A four-state model of the occupation of 5σu in dichlorine, bounded by hand

Dichlorine, Cl₂, has a bond of 2.01 Å along z. Take the Coulomb Hamiltonian Ĥ of 10 electrons (24 more are frozen) in 8 orbitals: 5σg² 2πu⁴ 2πg⁴ of Hartree–Fock (RHF) in cc-pVTZ, and the span of their 3 most occupied MP2 natural virtuals. A is the occupation of 5σu, the number of electrons in that orbital.

Keep only the RHF determinant Φ and the normalized parts 5σg² → 5σu² of ĤΦ, 5σg 2πg → 5σu 3πu of ĤΦ and 2πg² → 3πu² of ĤΦ. In that order, rounding defines a finite model. With rows separated by semicolons, the energy above Φ's, in 0.01 Eh, is
H = [0, 12, 17, 11; 12, 82, 14, 0; 17, 14, 133, 17; 11, 0, 17, 152],
and A = 0.1B, with
B = [0, 0, 0, 0; 0, 20, 0, 0; 0, 0, 10, 0; 0, 0, 0, 0].
Enclose ⟨B⟩ in the lowest eigenvector ψ of H, whose eigenvalue is E₀. Bounds are rounded outwards.

The bounds on s² and 2sΔ, and the second proof's energy U, are rounded up before they are used. Widths and the percentage come from the printed numbers.

Without its first row and column, H has Gershgorin discs that start at 82 − 14 = 68, 133 − 14 − 17 = 102 and 152 − 17 = 135. By interlacing, its second eigenvalue is at least β = 68. The discs of B give 0 ≤ B ≤ 20. A trial vector with mean energy U and variance σ² is within an angle of ψ whose sine s obeys s² ≤ σ²/(σ² + (β − U)²). If B has mean b and variance Δ² in it, splitting ψ along and across it gives b − 2sΔ − s²(b − 0) ≤ ⟨B⟩ ≤ b + 2sΔ + s²(20 − b).

Φ itself has U = b = 0, σ² = 12² + 17² + 11² = 554 and Δ² = 0. So s² ≤ 554/(554 + 68²) ≈ 0.107, 2sΔ ≤ 0, and ⟨B⟩ lies in [0.0, 2.2].

First-order perturbation theory gives (1, −12/82, −17/133, −11/152), and 20 times that rounds to v = (20, −3, −3, −1). Then v·v = 419, Hv = (−98, −48, −118, 17) and Bv = (0, −60, −30, 0), so U = −1479/419 ≈ −3.5298, σ² = 26121/419 − U² ≈ 49.882, b = 270/419 ≈ 0.644 and Δ² = 4500/419 − b² ≈ 10.32. So s² ≤ 49.882/(49.882 + 71.53²) ≈ 0.00966, 2sΔ ≤ 0.632, and ⟨B⟩ lies in [0.0, 1.5].

Correcting each entry but the first by its residual over H_ii − U gives (20, −3 + 58.6/85.5, −3 + 128.6/136.5, −1 − 13.5/155.5), and 5 times that rounds to v = (100, −12, −10, −5). Then v·v = 10269, Hv = (−369, 76, 117, 170) and Bv = (0, −240, −100, 0), so U = −39832/10269 ≈ −3.87886, σ² = 184526/10269 − U² ≈ 2.9237, b = 3880/10269 ≈ 0.378 and Δ² = 67600/10269 − b² ≈ 6.440. So s² ≤ 2.9237/(2.9237 + 71.879²) ≈ 0.000566, 2sΔ ≤ 0.121, and ⟨B⟩ lies in [0.25, 0.51].

A second proof needs no gap. If H + λB − L is positive, its mean in ψ gives λ⟨B⟩ ≥ L − E₀ ≥ L − U, with U = −3.878 from the last v. Each L is just under the lowest eigenvalue of H + λB, found numerically, at the best of 12 round λ of each sign. For λ = 0.5 and L = −3.714 that matrix is [3.714, 12, 17, 11; 12, 95.714, 14, 0; 17, 14, 141.714, 17; 11, 0, 17, 155.714]. Eliminating from the last row up, exactly but shown rounded, leaves [2.9369, 12, 15.7991; 12, 95.714, 14; 15.7991, 14, 139.858], then [1.1522, 10.4185; 10.4185, 94.3126], and finally 1.1522 − 10.4185²/94.3126 ≈ 0.001. All pivots are positive, so ⟨B⟩ ≥ (−3.714 + 3.878)/0.5 = 0.328.

For λ = −0.5 and L = −4.115 that matrix is [4.115, 12, 17, 11; 12, 76.115, 14, 0; 17, 14, 132.115, 17; 11, 0, 17, 156.115]. Eliminating from the last row up, exactly but shown rounded, leaves [3.3399, 12, 15.8022; 12, 76.115, 14; 15.8022, 14, 130.2638], then [1.423, 10.3017; 10.3017, 74.6104], and finally 1.423 − 10.3017²/74.6104 ≈ 0.0006. All pivots are positive, so ⟨B⟩ ≤ (−4.115 + 3.878)/(−0.5) = 0.474.

The second proof's interval is 1.8 times narrower than the first proof's best. Together they put ⟨B⟩ in [0.328, 0.474], and this model's ⟨A⟩ in [0.0328, 0.0474]. Diagonalization (uncertified) gives E₀ = −3.896, a second eigenvalue of 78.8 against β = 68, and ⟨B⟩ = 0.398, of whose size the width is 37%. With all ¹Ag states of these orbitals, ⟨A⟩ would be 0.05; the bounds cover neither the truncation nor the rounding.